H₄³⁺ as a centred triangle: a two-sided bound from Temple's inequality, with the next level bounded by Sturmians

An electron moves around these fixed nuclei, with positions (x, y, z) in bohr:
  1: charge 1 at (0, 0, 0)
  2: charge 1 at (2.4, 0, 0)
  3: charge 1 at (−1.2, 2.08, 0)
  4: charge 1 at (−1.2, −2.08, 0)
E is the ground-state energy. In atomic units, without the constant repulsion between the nuclei, H = −∇²/2 + V, where V is the sum over the nuclei of −(charge)/(distance from the nucleus). Write Δ for ∇².
A variational calculation with many Gaussians gives E ≈ −1.7657 (computed). It guides the search, but the proof does not rely on it. The task is to bound E from both sides, without a basis set. Proved bounds are rounded outwards at each step, and the window comes from the printed bounds.

Let E₁ be the next level among states that are even in y and z, as the lowest one is. On these states (H − E)(H − E₁) ≥ 0, as no level lies between. For a trial state with mean ⟨H⟩ < E₁ and variance σ² = ⟨H²⟩ − ⟨H⟩², that gives
  ⟨H⟩ − σ²/(E₁ − ⟨H⟩) ≤ E ≤ ⟨H⟩ (Temple's inequality).
E₁ may be replaced by a proved lower bound that is still above ⟨H⟩, but not by a variational estimate, which is too high. So first bound E₁ from below.

Let T = (k² − ∇²)/2. By the Birman–Schwinger principle, H has as many levels below −k²/2 as −kT⁻¹V has eigenvalues above k. For one nucleus of charge Z, that operator's eigenvalues are Z/n, and its eigenfunctions are the Sturmians of shell n, which are hydrogen-like orbitals that all have the exponent k. Keep the shells n ≤ N on each nucleus, and raise its other eigenvalues to Z/(N + 1). In the inner product ⟨f|T|g⟩, that gives
  −kT⁻¹V ≤ C + F,
where the number C is the sum of Z/(N + 1) over the nuclei, and F is the sum of Z(1/n − 1/(N + 1)) times the projection on each shell that is kept. F has finite rank, so its eigenvalues are those of a small matrix of the Sturmians' overlaps. These are polynomials times exponentials, such as (1 + kR) exp(−kR) for two 1s Sturmians a distance R apart. If C plus F's second largest eigenvalue on these states is at most k, then E₁ ≥ −k²/2. Each step tries one more shell on each group of nuclei, up to N = 3, and keeps the best if it gains enough. Here are the smallest such k, rounded up, as shells are added, where N is listed for the groups of nuclei {1} and {2, 3, 4}:
  N | size of the matrix | C | k | F's two largest eigenvalues | −k²/2, rounded down
  1, 1 | 3 | 2.000 | 2.5 | 0.515, 0.500 | −3.13
  2, 1 | 5 | 1.833 | 2.34 | 0.670, 0.503 | −2.74
  1, 2 | 8 | 1.500 | 2.17 | 0.676, 0.666 | −2.36 (kept)
  2, 2 | 10 | 1.333 | 2.01 | 0.743, 0.673 | −2.03
  1, 3 | 18 | 1.250 | 2 | 0.774, 0.749 | −2.00 (kept)
  2, 3 | 20 | 1.083 | 1.85 | 0.889, 0.761 | −1.72 (kept)
  3, 3 | 24 | 1.000 | 1.8 | 0.981, 0.795 | −1.62 (kept)
At k = 1.8, the condition was verified in interval arithmetic, which proves E₁ ≥ −1.62.

Terms that are alike share a coefficient, and are written as sums:
  Σ is over all the nuclei
  Σ_A is over nucleus 1
  Σ_B is over nuclei 2, 3 and 4
  Σ_K is over the pairs (1, 2), (1, 3) and (1, 4), 2.4 apart
Inside a sum, a is the electron's distance from the first nucleus and b from the second. So |∇a| = 1 and Δa = 2/a, and c = ∇a·∇b is the cosine of the angle between the directions to the two nuclei. Also r² = x² + y² + z².

Now take ψ = P, with P a combination of Slater-like functions, so that Hψ = VP − ΔP/2. The variance is the mean square of Hψ/ψ − ⟨H⟩, the deviation of the local energy. The tables of regions show where that is large, but do not steer the search. Each round scans a fixed list of functions, with exponents and constants sized from the variational calculation, skipping any that are nearly combinations of those in use. Of the candidates that do not raise ⟨H⟩ too far, it keeps the one that gives the least σ². The others shown are sampled afterwards, favouring a low σ² or ⟨H⟩ but leaving out near-ties with the one kept. These rounds are only computed, and the last state is then treated rigorously.

Using the computed E, draw an exponent at random near 0.9√(−2E), and round it. Start with equal orbitals on all the nuclei, P = Σ(exp(−1.8a)).
Then ⟨H⟩ ≈ −1.422 and σ² ≈ 1.7. As ⟨H⟩ is above −1.62, this gives no lower bound yet.

Round 1. The variance comes from these regions:
  region | probability | share of σ² | mean deviation there
  within 1 of nucleus 1 | 18% | 19% | within ±0.05
  within 1 of nucleus 2, 3 or 4 | 46% | 69% | 0.5
  in between | 33% | 11% | −0.7
  over 2 from every nucleus | 3% | 1% | −0.7
Some of the candidates have these Laplacians:
  f = Σ_K(a exp(−1.8b)), Δf = Σ_K((2/a − 3.6a/b + 3.24a − 3.6c) exp(−1.8b)).
  f = r² exp(−1.8√(5 + r²)), Δf = (6 + 3.24r⁴/(5 + r²) + 1.8r⁴/((5 + r²)√(5 + r²)) − 12.6r²/√(5 + r²)) exp(−1.8√(5 + r²)).
  f = Σ_K((a + b)² exp(−0.9a − 0.9b)), Δf = Σ_K((4(a + b)/a − 1.8(a + b)²/a + 4(a + b)/b − 1.8(a + b)²/b + 4(1 + c) − 7.2(1 + c)(a + b) + 1.62(1 + c)(a + b)²) exp(−0.9a − 0.9b)).
  f = Σ_K((a + b) exp(−0.9a − 0.9b)), Δf = Σ_K((2/a − 1.8(a + b)/a + 2/b − 1.8(a + b)/b − 3.6(1 + c) + 1.62(1 + c)(a + b)) exp(−0.9a − 0.9b)).
  f = exp(−1.8√(5 + r²)), Δf = (3.24r²/(5 + r²) + 1.8r²/((5 + r²)√(5 + r²)) − 5.4/√(5 + r²)) exp(−1.8√(5 + r²)).
  f = Σ_K((b² − a²) exp(−3b)), Δf = Σ_K((6a²/b − 18b − 9a² + 12ac + 9b²) exp(−3b)).
With the coefficients that minimize σ² for each of the 62 candidates, the results include:
  function | its coefficient | ⟨H⟩ | σ²
  Σ_K(a exp(−1.8b)) | −0.30 | −1.551 | 1.56
  r² exp(−1.8√(5 + r²)) | 30 | −1.471 | 0.219
  Σ_K((a + b)² exp(−0.9a − 0.9b)) | 0.50 | −1.688 | 0.0840
  Σ_K((a + b) exp(−0.9a − 0.9b)) | 2.8 | −1.744 | 0.0297
  exp(−1.8√(5 + r²)) | 80 | −1.749 | 0.116
  Σ_K((b² − a²) exp(−3b)) | 0.075 | −1.563 | 0.737
Keep Σ_K((a + b) exp(−0.9a − 0.9b)). Rounded, P = Σ(exp(−1.8a)) + 3 Σ_K((a + b) exp(−0.9a − 0.9b)).
Then ⟨H⟩ ≈ −1.745 and σ² ≈ 0.030. Temple's correction is about 0.030/0.13 ≈ 0.23.

Round 2. The variance comes from these regions:
  region | probability | share of σ² | mean deviation there
  within 1 of nucleus 1 | 21% | 68% | −0.22
  within 1 of nucleus 2, 3 or 4 | 16% | 18% | 0.07
  in between | 54% | 11% | 0.05
  over 2 from every nucleus | 9% | 3% | 0.10
Some of the candidates have these Laplacians:
  f = Σ_B(a² exp(−1.8a)), Δf = Σ_B((6 − 10.8a + 3.24a²) exp(−1.8a)).
  f = z² exp(−3√(5 + r²)), Δf = (2 + 9r²z²/(5 + r²) + 3r²z²/((5 + r²)√(5 + r²)) − 21z²/√(5 + r²)) exp(−3√(5 + r²)).
  f = Σ_K(exp(−1.44a − 0.36b)), Δf = Σ_K((−2.88/a − 0.72/b + 0.1296(17 + 8c)) exp(−1.44a − 0.36b)).
  f = Σ_K(exp(−1.8a)/(3 + b)), Δf = Σ_K((−3.6/(a(3 + b)) + 3.24/(3 + b) − 2/(b(3 + b)²) + 3.6c/(3 + b)² + 2/(3 + b)³) exp(−1.8a)).
With the coefficients that minimize σ² for each of the 61 candidates, the results include:
  function | its coefficient | ⟨H⟩ | σ²
  Σ_B(a² exp(−1.8a)) | no gain (meaning under about 1%)
  z² exp(−3√(5 + r²)) | −130 | −1.7449 | 0.0277
  Σ_K(exp(−1.44a − 0.36b)) | 2.1 | −1.7624 | 0.00492
  Σ_K(exp(−1.8a)/(3 + b)) | 3.1 | −1.7579 | 0.00920
Keep Σ_K(exp(−1.44a − 0.36b)). Rounded, P = Σ(exp(−1.8a)) + 3.8 Σ_K((a + b) exp(−0.9a − 0.9b)) + 2 Σ_K(exp(−1.44a − 0.36b)).
Then ⟨H⟩ ≈ −1.762 and σ² ≈ 0.0050. Temple's correction is about 0.0050/0.14 ≈ 0.036.

Round 3. The variance comes from these regions:
  region | probability | share of σ² | mean deviation there
  within 1 of nucleus 1 | 28% | 28% | −0.06
  within 1 of nucleus 2, 3 or 4 | 12% | 24% | −0.03
  in between | 52% | 36% | 0.03
  over 2 from every nucleus | 8% | 12% | 0.09
Some of the candidates have these Laplacians:
  f = Σ_A(a³ exp(−1.8a)), Δf = Σ_A((12a − 14.4a² + 3.24a³) exp(−1.8a)).
  f = Σ_K((a − b)² exp(−0.9a − 0.9b)), Δf = Σ_K((4(a − b)/a − 1.8(a − b)²/a − 4(a − b)/b − 1.8(a − b)²/b + 4(1 − c) + 1.62(1 + c)(a − b)²) exp(−0.9a − 0.9b)).
  f = Σ_B(a exp(−6a)), Δf = Σ_B((2/a − 24 + 36a) exp(−6a)).
  f = Σ_K(exp(−1.8b)/(3 + a)), Δf = Σ_K((−3.6/(b(3 + a)) + 3.24/(3 + a) − 2/(a(3 + a)²) + 3.6c/(3 + a)² + 2/(3 + a)³) exp(−1.8b)).
With the coefficients that minimize σ² for each of the 60 candidates, the results include:
  function | its coefficient | ⟨H⟩ | σ²
  Σ_A(a³ exp(−1.8a)) | −0.55 | −1.76483 | 0.00214
  Σ_K((a + b)² exp(−0.9a − 0.9b)) | −0.36 | −1.76477 | 0.00182
  Σ_K((a − b)² exp(−0.9a − 0.9b)) | −0.30 | −1.76319 | 0.00456
  Σ_B(a exp(−6a)) | 0.094 | −1.76237 | 0.00486
  Σ_K(exp(−1.8b)/(3 + a)) | −10 | −1.76522 | 9.58×10⁻⁴
Keep Σ_K(exp(−1.8b)/(3 + a)). Rounded, P = Σ(exp(−1.8a)) − 2.8 Σ_K((a + b) exp(−0.9a − 0.9b)) − 3.7 Σ_K(exp(−1.44a − 0.36b)) − 10 Σ_K(exp(−1.8b)/(3 + a)).
Then ⟨H⟩ ≈ −1.7652 and σ² ≈ 9.8×10⁻⁴. Temple's correction is about 9.8×10⁻⁴/0.15 ≈ 0.0065.

Round 4. The variance comes from these regions:
  region | probability | share of σ² | mean deviation there
  within 1 of nucleus 1 | 31% | 12% | −0.018
  within 1 of nucleus 2, 3 or 4 | 11% | 39% | −0.02
  in between | 51% | 33% | 0.009
  over 2 from every nucleus | 7% | 16% | 0.044
Some of the candidates have these Laplacians:
  f = Σ_K(b² exp(−1.8a)), Δf = Σ_K((6 − 3.6b²/a + 3.24b² − 7.2bc) exp(−1.8a)).
  f = Σ_K(ab exp(−1.5a − 1.5b)), Δf = Σ_K((2a/b + 2b/a − 6a − 6b + 2c + 4.5ab − 3ac − 3bc + 4.5abc) exp(−1.5a − 1.5b)).
  f = exp(−3√(2 + r²)), Δf = (9r²/(2 + r²) + 3r²/((2 + r²)√(2 + r²)) − 9/√(2 + r²)) exp(−3√(2 + r²)).
With the coefficients that minimize σ² for each of the 59 candidates, the results include:
  function | its coefficient | ⟨H⟩ | σ²
  Σ_K(b² exp(−1.8a)) | 0.083 | −1.76541 | 6.89×10⁻⁴
  Σ_A(a³ exp(−1.8a)) | 0.39 | −1.76555 | 4.22×10⁻⁴
  Σ_K(ab exp(−1.5a − 1.5b)) | −5.4 | −1.76554 | 4.07×10⁻⁴
  exp(−3√(2 + r²)) | −12 | −1.76536 | 7.26×10⁻⁴
Keep Σ_K(ab exp(−1.5a − 1.5b)). Rounded, P = Σ(exp(−1.8a)) − 5 Σ_K((a + b) exp(−0.9a − 0.9b)) − 7.3 Σ_K(exp(−1.44a − 0.36b)) − 16 Σ_K(exp(−1.8b)/(3 + a)) − 5.4 Σ_K(ab exp(−1.5a − 1.5b)).
Then ⟨H⟩ ≈ −1.7655 and σ² ≈ 4.1×10⁻⁴. Temple's correction is about 4.1×10⁻⁴/0.15 ≈ 0.0027.

Round 5. The variance comes from these regions:
  region | probability | share of σ² | mean deviation there
  within 1 of nucleus 1 | 31% | 9% | −0.002
  within 1 of nucleus 2, 3 or 4 | 12% | 26% | −0.007
  in between | 51% | 58% | 0.002
  over 2 from every nucleus | 6% | 7% | 0.005
Some of the candidates have these Laplacians:
  f = Σ_K(exp(−0.9a − 0.9b)), Δf = Σ_K((−1.8/a − 1.8/b + 1.62(1 + c)) exp(−0.9a − 0.9b)).
  f = Σ_B(exp(−1.8a)/(1 + a)), Δf = Σ_B((−3.6/(a(1 + a)) + 3.24/(1 + a) − 2/(a(1 + a)²) + 3.6/(1 + a)² + 2/(1 + a)³) exp(−1.8a)).
  f = z² exp(−1.8√(2 + r²))/(2 + r²), Δf = (2/(2 + r²) − 12.6z²/((2 + r²)√(2 + r²)) − 14z²/(2 + r²)² + 3.24r²z²/(2 + r²)² + 9r²z²/((2 + r²)²√(2 + r²)) + 8r²z²/(2 + r²)³) exp(−1.8√(2 + r²)).
With the coefficients that minimize σ² for each of the 58 candidates, the results include:
  function | its coefficient | ⟨H⟩ | σ²
  Σ_K(exp(−0.9a − 0.9b)) | 0.87 | −1.76557 | 3.83×10⁻⁴
  z² exp(−3√(5 + r²)) | −100 | −1.76562 | 2.71×10⁻⁴
  Σ_B(a exp(−6a)) | −0.13 | −1.76554 | 3.72×10⁻⁴
  Σ_K((b² − a²) exp(−3b)) | −0.015 | −1.76550 | 3.75×10⁻⁴
  Σ_B(exp(−1.8a)/(1 + a)) | 0.13 | −1.76550 | 3.67×10⁻⁴
  z² exp(−1.8√(2 + r²))/(2 + r²) | −4.7 | −1.76562 | 2.63×10⁻⁴
Keep z² exp(−1.8√(2 + r²))/(2 + r²). Rounded, P = Σ(exp(−1.8a)) − 4.6 Σ_K((a + b) exp(−0.9a − 0.9b)) − 7.14 Σ_K(exp(−1.44a − 0.36b)) − 15.6 Σ_K(exp(−1.8b)/(3 + a)) − 5.9 Σ_K(ab exp(−1.5a − 1.5b)) − 5z² exp(−1.8√(2 + r²))/(2 + r²).
Then ⟨H⟩ ≈ −1.7656 and σ² ≈ 2.7×10⁻⁴. Temple's correction is about 2.7×10⁻⁴/0.15 ≈ 0.0018.

Round 6. The variance comes from these regions:
  region | probability | share of σ² | mean deviation there
  within 1 of nucleus 1 | 32% | 6% | −0.003
  within 1 of nucleus 2, 3 or 4 | 11% | 39% | −0.009
  in between | 51% | 49% | 0.004
  over 2 from every nucleus | 6% | 6% | within ±0.0005
Some of the candidates have these Laplacians:
  f = Σ_B(a exp(−3a)), Δf = Σ_B((2/a − 12 + 9a) exp(−3a)).
  f = Σ_A(a exp(−6a)), Δf = Σ_A((2/a − 24 + 36a) exp(−6a)).
With the coefficients that minimize σ² for each of the 56 candidates, the results include:
  function | its coefficient | ⟨H⟩ | σ²
  Σ_A(a³ exp(−1.8a)) | 0.15 | −1.76563 | 2.44×10⁻⁴
  Σ_K(exp(−0.9a − 0.9b)) | no gain
  Σ_B(a exp(−3a)) | −0.13 | −1.76562 | 2.04×10⁻⁴
  Σ_A(a exp(−6a)) | 0.075 | −1.76562 | 2.59×10⁻⁴
Keep Σ_B(a exp(−3a)). Rounded, P = Σ(exp(−1.8a)) − 4.1 Σ_K((a + b) exp(−0.9a − 0.9b)) − 6.46 Σ_K(exp(−1.44a − 0.36b)) − 14.8 Σ_K(exp(−1.8b)/(3 + a)) − 4.85 Σ_K(ab exp(−1.5a − 1.5b)) − 4z² exp(−1.8√(2 + r²))/(2 + r²) − 0.13 Σ_B(a exp(−3a)).
Then ⟨H⟩ ≈ −1.7656 and σ² ≈ 2.1×10⁻⁴. Temple's correction is about 2.1×10⁻⁴/0.15 ≈ 0.0014.

Round 7. The variance comes from these regions:
  region | probability | share of σ² | mean deviation there
  within 1 of nucleus 1 | 31% | 11% | −0.003
  within 1 of nucleus 2, 3 or 4 | 12% | 22% | 0.005
  in between | 51% | 59% | within ±0.0005
  over 2 from every nucleus | 6% | 8% | −0.001
Some of the candidates have these Laplacians:
  f = Σ_A(a² exp(−6a)), Δf = Σ_A((6 − 36a + 36a²) exp(−6a)).
  f = exp(−3√(5 + r²)), Δf = (9r²/(5 + r²) + 3r²/((5 + r²)√(5 + r²)) − 9/√(5 + r²)) exp(−3√(5 + r²)).
  f = Σ_K(ab exp(−0.9a − 0.9b)), Δf = Σ_K((2a/b + 2b/a − 1.8a(2 + c) − 1.8b(2 + c) + 2c + 1.62ab(1 + c)) exp(−0.9a − 0.9b)).
With the coefficients that minimize σ² for each of the 54 candidates, the results include:
  function | its coefficient | ⟨H⟩ | σ²
  Σ_A(a² exp(−6a)) | no gain
  Σ_A(a³ exp(−1.8a)) | 0.17 | −1.765629 | 1.72×10⁻⁴
  exp(−1.8√(5 + r²)) | −20 | −1.765651 | 1.15×10⁻⁴
  exp(−3√(5 + r²)) | −170 | −1.765644 | 1.36×10⁻⁴
  Σ_K(ab exp(−0.9a − 0.9b)) | −0.15 | −1.765615 | 2.00×10⁻⁴
Keep exp(−1.8√(5 + r²)). Rounded, P = Σ(exp(−1.8a)) − 4.4 Σ_K((a + b) exp(−0.9a − 0.9b)) − 7.13 Σ_K(exp(−1.44a − 0.36b)) − 16 Σ_K(exp(−1.8b)/(3 + a)) − 4.3 Σ_K(ab exp(−1.5a − 1.5b)) − 2z² exp(−1.8√(2 + r²))/(2 + r²) − 0.25 Σ_B(a exp(−3a)) − 20 exp(−1.8√(5 + r²)).
Then ⟨H⟩ ≈ −1.76565 and σ² ≈ 1.2×10⁻⁴. Temple's correction is about 1.2×10⁻⁴/0.15 ≈ 8.0×10⁻⁴.
One more round still finds a gain, but only seven rounds were planned, so stop here.

For the last state kept, integration with interval arithmetic on boxes, with separate bounds at the nuclei and far away, gives −1.765719 ≤ ⟨H⟩ ≤ −1.765580 and σ² ≤ 1.19×10⁻⁴. Temple's correction is at most 1.19×10⁻⁴/0.145 ≤ 8.21×10⁻⁴, which proves −1.766540 ≤ E ≤ −1.765580, a window of 9.6×10⁻⁴.